H at 0.6 bohr from a hard wall: finding a lower bound with a short, complete proof

An electron is kept in z > 0 by a hard wall, and is at distance b from a nucleus B of charge 1, fixed on the z axis at z = 0.6. Its distance from B's mirror image A is a. E is the ground-state energy. In atomic units
  H = −∇²/2 + V, with V = −1/b.
A large variational calculation gives a computed E, which guides the searches but is not used in the proofs. The task is to prove a lower bound without a basis set, and to find an upper bound.

The configurations are 0 ≤ a − b ≤ 1.2 ≤ a + b. Let c = (a² + b² − 1.44)/(2ab), the cosine of the angle between the directions to A and B. The lowest state is unique and has no nodes, so it is a function of a and b. With Δ = ∇²,
  |∇a|² = 1, |∇b|² = 1, ∇a·∇b = c, Δa = 2/a, Δb = 2/b.

The local energy of φ = exp(−S) is
  W = Hφ/φ = V + ΔS/2 − |∇S|²/2.
For any state ψ of this form, integration by parts gives ⟨ψ|H − W|ψ⟩ = ∫|∇ψ − ψ∇φ/φ|²/2 ≥ 0, so E ≥ inf W (Barta's inequality). Here S must be finite inside the region. It may have cusps, but no kink across a surface, which would add a delta function to W. To be checked by hand, the proof must be short, so allow at most 35 terms in the numerator of W minus a constant, as one fraction in a and b. Limits are for ε → 0⁺. Proved bounds are rounded outwards, the window comes from the printed bounds, and its percentage is rounded up.

A beam search adds simple terms to S one at a time, within that limit, with constants sized from the variational calculation. At each step it keeps up to three forms of S, judged by their gap to the computed E and the length of the numerator, and in all it tries about 25. The steps below retrace the winning form, and show in hindsight that all but the last fall short of the final bound. Each new term is compared with others that are picked afterwards, from those that do clearly worse, or from the best few of those that are too long for the search.

Start with S = αb + βa + γ ln(a² − b²), for which
  W = β/a + (α − 1)/b − 2γa²/(a² − b²)² − 2γb²/(a² − b²)² + 4γabc/(a² − b²)² − (β + 2γa/(a² − b²))²/2 − (α − 2γb/(a² − b²))²/2 − c(α − 2γb/(a² − b²))(β + 2γa/(a² − b²)).
A search over simple configurations finds a few that bound inf W from above.
  At a = 1, b = 0.2 (between A and B), W is W₁ = −α²/2 + αβ + 5αγ/2 − β²/2 − 5βγ/2 − 25γ²/8 + 5α + β − 25γ/8 − 5.
  At a = 3.2, b = 2 (on the axis), W is W₂ = −α²/2 − αβ − 5αγ/13 − β²/2 − 5βγ/13 − 25γ²/338 + α/2 + 5β/16 − 25γ/338 − 1/2.
  At a = 3, b = 2.2, W is W₃ = −α²/2 − 31αβ/33 − 85αγ/286 − β²/2 − 35βγ/78 − 225γ²/1352 + 5α/11 + β/3 − 225γ/1352 − 5/11.
So inf W ≤ 357W₁/2560 + W₂/4 + 1563W₃/2560 = −α²/2 − 301αβ/440 + 25αγ/352 − β²/2 − 23βγ/32 − 925γ²/1664 + 3097α/2816 + 539β/1280 − 925γ/1664 − 3097/2816, which is concave. Whatever the coefficients, that is at most −0.39.

Some candidates for a term δf, with all the coefficients optimized (computed):
  f | terms in the numerator | best δ | inf W
  ln(a + b) | 23 | 0.61 | −0.216
  a/(5 + b) | 54 | 4.8 | −0.306
  b²/a² | 34 | 0.33 | −0.334
  b/a | 31 | 0.51 | −0.259
The winning form has f = ln(a + b), for which Δf = 2/(a(a + b)) + 2/(b(a + b)) − 2(1 + c)/(a + b)², so that S = αb + βa + γ ln(a² − b²) + δ ln(a + b).
The optimum has α ≈ 0.493, β ≈ 0.0982, γ ≈ −0.918 and δ ≈ 0.608. To leave room to round the coefficients, aim for E ≥ −0.218. No short proof of that is found, nor of E ≥ −0.22, so settle for E ≥ −0.23. The best bound proved along the way is E ≥ −0.22, with S = b/2 + 2a/25 − 9 ln(a² − b²)/10 + 3 ln(a + b)/5, but its proof is not short enough to check by hand.

Round the coefficients to fractions one at a time, optimizing the rest again. Repeat with larger denominators, and keep the shortest proof found. With S = b/2 + a/10 − 9 ln(a² − b²)/10 + 3 ln(a + b)/5,
  ∂S/∂a = 1/10 + 3/(5(a + b)) − 9a/(5(a² − b²)) = −(12a + 6b − a² + b²)/(10(a² − b²))
  ∂S/∂b = 1/2 + 3/(5(a + b)) + 9b/(5(a² − b²)) = (6a + 12b + 5a² − 5b²)/(10(a² − b²))
  ΔS = 1/(5a) + 1/b + 6/(5a(a + b)) + 6/(5b(a + b)) − 6(1 + c)/(5(a + b)²) + 18a²/(5(a² − b²)²) + 18b²/(5(a² − b²)²) − 36abc/(5(a² − b²)²)
Multiply W + 0.23 by D = 5000ab(a² − b²)², which is positive, one part at a time:
  D(V + 0.23) = −5000a⁵ + 10000a³b² − 5000ab⁴ + 1150a⁵b − 2300a³b³ + 1150ab⁵
  DΔS/2 = 2160a² + 8640ab + 2160b² + 1500a⁴ − 3000a²b² + 1500b⁴ + 2500a⁵ + 500a⁴b − 5000a³b² − 1000a²b³ + 2500ab⁴ + 500b⁵
  D|∇S|²/2 = 25ab(12a + 6b − a² + b²)² − (12a + 6b − a² + b²)(6a + 12b + 5a² − 5b²)(−36 + 25a² + 25b²) + 25ab(6a + 12b + 5a² − 5b²)²
    = 2592a² + 6480ab + 2592b² + 1944a³ + 648a²b − 1944ab² − 648b³ − 1980a⁴ + 3960a²b² − 1980b⁴ − 1350a⁵ + 450a⁴b + 2700a³b² − 900a²b³ − 1350ab⁴ + 450b⁵ + 125a⁶ + 650a⁵b − 125a⁴b² − 1300a³b³ − 125a²b⁴ + 650ab⁵ + 125b⁶
  N = D(W + 0.23) = −432a² + 2160ab − 432b² − 1944a³ − 648a²b + 1944ab² + 648b³ + 3480a⁴ − 6960a²b² + 3480b⁴ − 1150a⁵ + 50a⁴b + 2300a³b² − 100a²b³ − 1150ab⁴ + 50b⁵ − 125a⁶ + 500a⁵b + 125a⁴b² − 1000a³b³ + 125a²b⁴ + 500ab⁵ − 125b⁶
Put a = 3/5 + 3v/5 + w and b = 3/5 − 3v/5 + w, with 0 ≤ v ≤ 1 and w ≥ 0. Then
  125N = 58320 − 279936v + 194400w + 478224v² − 933120vw + 162000w² − 186624v³ + 2073600v²w − 777600vw² − 69984v⁴ − 622080v³w + 1468800v²w² − 233280v⁴w − 518400v³w² − 360000v²w³ − 194400v⁴w² + 180000v²w⁴
    = 22300w(3 − 7v)² + 50(1 − v)(114 + 20v + 295w²)(3 − 7v)² + 20v²w(10 − 7w)²(61 + 150w) + 525(1 − v²)(3 − 2w)² + 5(1 − v)(459 + 5070w² + 1147v³ + 123864v²w + 38880v³w²) + (1 − v²)(4059v + 15249v² + 2760vw + 550w² + 233280v²w) + 720vw + 1250w² + 9950v³w² + 220v²w³ + 33000v²w⁴
In the final forms, every term is a product of squares and of factors that are nonnegative in the allowed ranges, so W ≥ −0.23 everywhere, and E ≥ −0.23.

For an upper bound, try ψ = P exp(−S), with S = α(a + b) and P equal to (a² − b²) times a polynomial. With the parameters optimized (computed), a constant polynomial gives −0.1951.
For one more term in it, 13 candidates are tried. The best, and a few of those that do clearly worse, would give:
  a³: −0.2001
  a: −0.1952
  a²: −0.1976
  a⁴: −0.1979
  b³: −0.1980
Keep a³.

Take S = 3(a + b)/5 and P = (41 + a³)(a² − b²). By the variational principle E ≤ ⟨WP² + |∇P|²/2⟩/⟨P²⟩, where ⟨X⟩ is the mean of X with weight exp(−2S). Here
  W = V + ΔS/2 − |∇S|²/2 = 3/(5a) − 2/(5b) − 9(1 + c)/25
  P² = 1681a⁴ − 3362a²b² + 1681b⁴ + 82a⁷ − 164a⁵b² + 82a³b⁴ + a¹⁰ − 2a⁸b² + a⁶b⁴
  |∇P|²/2 = 3362a² + 3362b² − 6724abc + 410a⁵ − 82a³b² − 574a⁴bc + 246a²b³c + 25a⁸/2 − 13a⁶b² + 9a⁴b⁴/2 − 10a⁷bc + 6a⁵b³c
Put a = 0.6(λ + μ) and b = 0.6(λ − μ). The volume element is proportional to λ² − μ², with μ from 0 to 1 and λ from 1 to ∞. Every integrand is then a polynomial times exp(−kλ), and the integrals Aₙ of λⁿ exp(−kλ) obey Aₙ = A₀ + nAₙ₋₁/k.
With the exact means, ⟨P²⟩ ≈ 26197 and ⟨WP² + |∇P|²/2⟩ ≈ −5232.4, which proves E ≤ −0.1997.

Together, −0.23 ≤ E ≤ −0.1997, a window of 0.0303. The continuum starts at 0, so the state is bound, and the window is at most 16% of its binding energy.